An electron outside a charged metal sphere

The sphere has radius a = 3 and charge 1, and the electron has ℓ = 8. At height z, with the centrifugal term included, v = 0.25/z − 0.25/(z + 6) − 37.5/(z + 3)² + 1/(z + 3). In atomic units H = −½ d²/dz² + V on the continuum z > 0, with a hard wall at 0 and V = −v. Enclose E, the second level.

Bounds are rounded outwards (lower ones down, upper ones up). Gaps come from the printed numbers.

Near 0, v ≈ 0.25/z − 3.875, and far out v ≈ 1/(z + 3) − 36/(z + 3)² + 13.5/(z + 3)⁴.

Some values, each from the unrounded v:
z | z·v | V
3 | −2.46 | 0.819
10 | −1.36 | 0.136
30 | −0.0823 | 0.00274
60 | 0.408 | −0.00680
80 | 0.546 | −0.00682
100 | 0.632 | −0.00632
200 | 0.811 | −0.00405
300 | 0.872 | −0.00291
600 | 0.936 | −0.00156

Temple's E ≥ ⟨H⟩ − variance/(ρ − ⟨H⟩) needs a floor ρ under all but two levels. Counting nodes in a staircase below V gives ρ = −0.004263.

Lehmann's and Ritz's bounds from z (1 + (α − 0.25)z)exp(−αz), with a geometric sequence of α chosen afresh in each row. The moments (uncertified) are Ritz's, and the variance is that of the mixture with the highest Temple bound. Gaps are relative to the binding at the best upper bound.
functions | first α | ratio | ⟨z⟩ | ⟨v⟩ | variance | lower | upper | gap/binding | seconds, given the α
2 | 0.02 | 1.2 | 180 | 0.00386 | – | no bound | −0.003683 | – | 0.01
3 | 0.033 | 1.2 | 138 | 0.00496 | 6.0e-7 | −0.0061 | −0.0045 | 0.32 | 0.02
4 | 0.04 | 1.2 | 126 | 0.00525 | 5.3e-7 | −0.0060 | −0.0047 | 0.26 | 0.03
6 | 0.05 | 1.2 | 119 | 0.00557 | 7.5e-8 | −0.00508 | −0.00496 | 0.024 | 0.04
9 | 0.06 | 1.2 | 112 | 0.00575 | 6.1e-9 | −0.0050063 | −0.0049991 | 0.0014 | 0.05
13 | 0.03 | 1.2 | 111 | 0.00576 | 1.7e-10 | −0.00500051 | −0.00500031 | 4.0e-5 | 0.07
18 | 0.04 | 1.2 | 111 | 0.00577 | 1.2e-11 | −0.005000367 | −0.005000350 | 3.4e-6 | 0.09

So −0.005000367 ≤ E ≤ −0.005000350. Half of the variance comes from z < 140 with three functions, and from z < 220 with 18. The state is bound by about 136 meV, 5.9 nm above the wall on average.

Some low levels:
level | lower | upper
1 | −0.0061733 | −0.0061732
2 | −0.0050004 | −0.0050003
3 | −0.0041335 | −0.0041322
4 | −0.0034786 | −0.0034706